Quantum free energy of two quartic oscillators with a biquadratic coupling at T = 1/3

With ħ and Boltzmann's constant 1, H = (p_x² + p_y²)/2 + V on the whole plane, and V = (1/2)x² + (9/2)y² + (1/2)x⁴ + (1/2)y⁴ + x²y². Bound F = −T ln Z, where Z = tr e^(−H/T).

Bounds are rounded outwards (lower ones down, upper ones up), and the gaps between them come from the printed numbers, unless stated otherwise.

Take a Gaussian state centred at 0 with covariances [3/10, 0; 0, 3/20] in position and [13/15, 0; 0, 5/3] in momentum. By Wick, ⟨x⁴⟩ = 27/100, ⟨x²y²⟩ = 9/200, ⟨y⁴⟩ = 27/400, ⟨x²⟩ = 3/10 and ⟨y²⟩ = 3/20, so ⟨H⟩ = 19/15 + 27/200 + 9/200 + 27/800 + 3/20 + 27/40 = 5533/2400. The covariances' product has eigenvalues (n + ½)² = 1/4, 13/50, and those Bose occupations give the entropy S = Σ[(n + 1)ln(n + 1) − n ln n] ≈ 0.0556. Any state has ⟨H⟩ − TS ≥ F (Gibbs–Bogoliubov), so F ≤ 2.2869.

Oscillator states |n,m⟩ of frequencies 5/3 and 10/3 have ⟨H⟩ = (27/100)n² + (9/50)nm + (27/400)m² + (112/75)n + (3809/1200)m + 1831/800, whose lowest values are 2.289, 4.052, 5.530, 6.355, 7.474, 8.907. By Peierls's inequality their Boltzmann factors sum to at most Z, so all those with n, m ≤ 17 together give F ≤ 2.2871.

From below, V = (9/10)x² + (47/10)y² − 1/10 + P with P = (1/2)(x² − 2/5)² + (1/2)(y² − 1/5)² + (xy)² ≥ 0. Dropping P lowers every level, and leaves a harmonic well with floor −1/10 and ω² = 9/5, 47/5. The floor plus Σ T ln(2 sinh(ω/2T)), about −0.1000 + 0.6648 + 1.5329, gives F ≥ 2.0977.

Golden–Thompson, tr e^(A+B) ≤ tr e^A e^B, puts F above its classical value: Z ≤ (T/2π) ∫e^(−V/T). The first factor is 0.05305, and interval arithmetic puts the integral at most 0.5536, so F ≥ 1.1759.

Jensen's inequality for paths about their centroid (Feynman–Hibbs) smears V with variance 1/(12T) = 1/4 into (1/2)x⁴ + x²y² + (1/2)y⁴ + (3/2)x² + (11/2)y² + 3/2. The same formula then bounds Z from below, with an integral of at least 0.0038255, so F ≤ 2.8342.

Another split, picked for its gap in a larger basis, is V = (5/2)x² + (11/2)y² − 5/2 + P with P = (1/2)(x² − 2)² + (1/2)(y² − 1)² + (xy)². Now keep P, and let Π project on the harmonic well's states of few quanta. The levels of ΠHΠ bound F from above. Replacing P by the smaller PΠ(ΠPΠ)⁻¹ΠP (Bazley–Fox) bounds it from below, and changes only finitely many harmonic levels, so the rest sum exactly. Gaps are relative to the estimated mean energy above V's minimum, Δ ≈ 2.29.
quanta | states | F ≥ | F ≤ | gap/Δ | time
1 | 3 | 2.260 | 2.320 | 2.6% | <0.01 s
2 | 6 | 2.2788 | 2.2819 | 0.14% | <0.01 s
4 | 15 | 2.27949 | 2.27973 | 0.010% | <0.01 s
6 | 28 | 2.279533 | 2.279559 | 0.0011% | <0.01 s
8 | 45 | 2.2795380 | 2.2795391 | 4.8×10⁻⁵% | <0.01 s
12 | 91 | 2.2795381 | 2.2795383 | 8.7×10⁻⁶% | 0.03 s
With 15 states the first levels lie in [2.2815, 2.2818], [3.97, 4.00], [5.515, 5.521], [6.02, 6.07], [7.35, 7.37], [8.30, 8.38]. With the first split, 45 states would leave an unrounded gap of 0.0022% of Δ.

These are the bounds on F over a range of temperatures, with each simple method's parameters chosen anew.
T | harmonic: F ≥ | classical: F ≥ | 91 states | Gaussian: F ≤ | Peierls: F ≤ | Hibbs: F ≤
2/3 | 2.000 | 1.498 | [2.224, 2.225] | 2.238 | 2.237 | 2.338
1/3 | 2.097 | 1.175 | [2.279, 2.280] | 2.287 | 2.288 | 2.835
1/6 | 2.103 | 0.805 | [2.281, 2.282] | 2.289 | 2.288 | 4.448
1/12 | 2.104 | 0.513 | [2.281, 2.282] | 2.289 | 2.288 | 9.624